A particle in a floor plan of 14 rectangles

· · A · ·
B C D · ·
E F G H I
J K L M ·
· · N · ·

The columns are 3, 1, 2, 1 and 1 wide, and the rows, from the top, 2, 2, 4, 1 and 4 high. Bound the lowest eigenvalue λ of the continuum −∇² in the lettered region, with ψ = 0 on its walls. Is the five-point finite-difference eigenvalue a bound here?

Bounds are rounded outwards (lower ones down, upper ones up). Gaps and percentages come from the printed bounds.

Enlarging the region lowers λ, so the enclosing 8×13 box gives λ ≥ π²(1/64 + 1/169) ≥ 0.2126. Rounding it into a disc of the same area 63 also lowers it (Faber–Krahn), so λ ≥ 2.4048²π/63 ≥ 0.2883. Along a wall-to-wall chord of length ℓ, the kinetic energy is at least π²/ℓ² per unit probability. Summed over the axis-parallel chords through a point, 1/ℓ² is 1/169 + 1/64 = 233/10816 in G; 1/169 + 1/49 = 218/8281 in L; 1/169 + 1/36 = 205/6084 in D; 1/64 + 1/49 = 113/3136 in E and F; 1/49 + 1/49 = 2/49 in J and K; 1/49 + 1/36 = 85/1764 in B and C; and no less in A, H, I, M and N. So λ ≥ 233π²/10816 ≥ 0.2126.

The inscribed 6×7 rectangle BCDEFGJKL gives λ ≤ 85π²/1764 ≤ 0.4756. A better trial state mixes the normalized ground states of three rectangles, each extended by zero: u₁ on BCDEFGJKL (6×7, level 0.4756), u₂ on EFGHJKLM (7×5, level 0.5963) and u₃ on EFGHI (8×4, level 0.7711). Where they overlap, (∫uᵢuⱼ, ∫∇uᵢ·∇uⱼ) is (0.827, 0.334) for u₁u₂; (0.774, 0.276) for u₁u₃; (0.903, 0.497) for u₂u₃. These are rounded to the safe side, and ψ = 5u₁ + u₂ + u₃ has ∫ψ² ≥ 44.816 and ∫|∇ψ|² ≤ 20.3514, so λ ≤ 0.4542.

Hersch's method gives each shared edge its own number p, and adds p∫ψ² over that edge to the energy on one side and −p∫ψ² on the other, which changes nothing in total. Each rectangle then separates into intervals with these Robin coefficients at their ends (∞ at walls), and λ is at least the lowest rectangle's level. The table gives each interval's two coefficients and its ground state, with rounded constants and coordinates measured within the rectangle, and adds up the exact levels, each rounded down.

rectangle | x ends: ground state | y ends: ground state | level ≥
A | (∞, ∞): sin(πx/2) | (−1.45, ∞): sinh(1.44(2−y)) | 2.467 − 2.077 = 0.390
B | (∞, −0.14): sin(0.415x) | (−0.36, ∞): sin(0.446(2−y)) | 0.172 + 0.198 = 0.370
C | (0.14, 0.03): cos(0.406x − 0.33) | (−0.35, ∞): sin(0.460(2−y)) | 0.164 + 0.211 = 0.375
D | (−0.03, ∞): sin(0.766(2−x)) | (−0.54, 1.45): sinh(0.456(2−y) + 0.33) | 0.586 − 0.209 = 0.377
E | (∞, −0.14): sin(0.415x) | (0.92, 0.36): sin(0.448y + 0.45) | 0.172 + 0.201 = 0.373
F | (0.14, 0.05): cos(0.430x − 0.31) | (0.77, 0.35): sin(0.434y + 0.51) | 0.185 + 0.188 = 0.373
G | (−0.05, 0.54): cos(0.403x + 0.12) | (0.64, 0.54): cos(0.456y − 0.95) | 0.162 + 0.207 = 0.369
H | (−0.54, 1.08): sinh(0.191(1−x) + 0.18) | (1.07, ∞): sin(0.649(4−y)) | −0.037 + 0.421 = 0.384
I | (−1.08, ∞): sinh(0.494(1−x)) | (∞, ∞): sin(πy/4) | −0.244 + 0.616 = 0.372
J | (∞, −0.18): sin(0.374x) | (∞, −0.92): sin(0.486y) | 0.139 + 0.236 = 0.375
K | (0.18, −0.38): cosh(0.536x + 0.35) | (∞, −0.77): sin(0.812y) | −0.288 + 0.659 = 0.371
L | (0.38, 0.79): cos(0.683x − 0.51) | (1.44, −0.64): sinh(0.310y + 0.22) | 0.466 − 0.097 = 0.369
M | (−0.79, ∞): sin(0.777(1−x)) | (∞, −1.07): sinh(0.461y) | 0.604 − 0.213 = 0.391
N | (∞, ∞): sin(πx/2) | (∞, −1.44): sinh(1.44y) | 2.467 − 2.074 = 0.393

Hence λ ≥ 0.369, set by G and L. Subdividing tightens this. Each row below uses the optimal p on its grid for the lower bound, and Rayleigh–Ritz with piecewise biquadratic functions for the upper one. Graded parts grow as 1:3:5:… from both ends.

parts per side | numbers p | functions | lower | upper | gap/upper | time
1 | 18 | 37 | 0.373 | 0.396 | 5.8% | 8 ms
2 equal | 92 | 185 | 0.378 | 0.392 | 3.6% | 20 ms
4 equal | 408 | 817 | 0.3836 | 0.3900 | 1.6% | 50 ms
8 equal | 1712 | 3425 | 0.3865 | 0.3895 | 0.77% | 0.2 s
8 graded | 1712 | 3425 | 0.3877 | 0.3892 | 0.39% | 0.2 s
16 graded | 7008 | 14017 | 0.38868 | 0.38907 | 0.10% | 0.9 s

The certificate's 0.369 closes 80% of the gap between Faber–Krahn's 0.2883 and the upper bound 0.38907.

On a box, the five-point Laplacian always underestimates λ. On this region it gives, in floating point:

spacing | inner points | eigenvalue | verdict
1/2 | 211 | 0.39381 | too high
1/3 | 505 | 0.39213 | too high
1/4 | 925 | 0.39126 | too high
1/6 | 2143 | 0.39041 | too high
1/8 | 3865 | 0.39000 | too high
1/12 | 8821 | 0.38962 | too high

So it is not a lower bound here.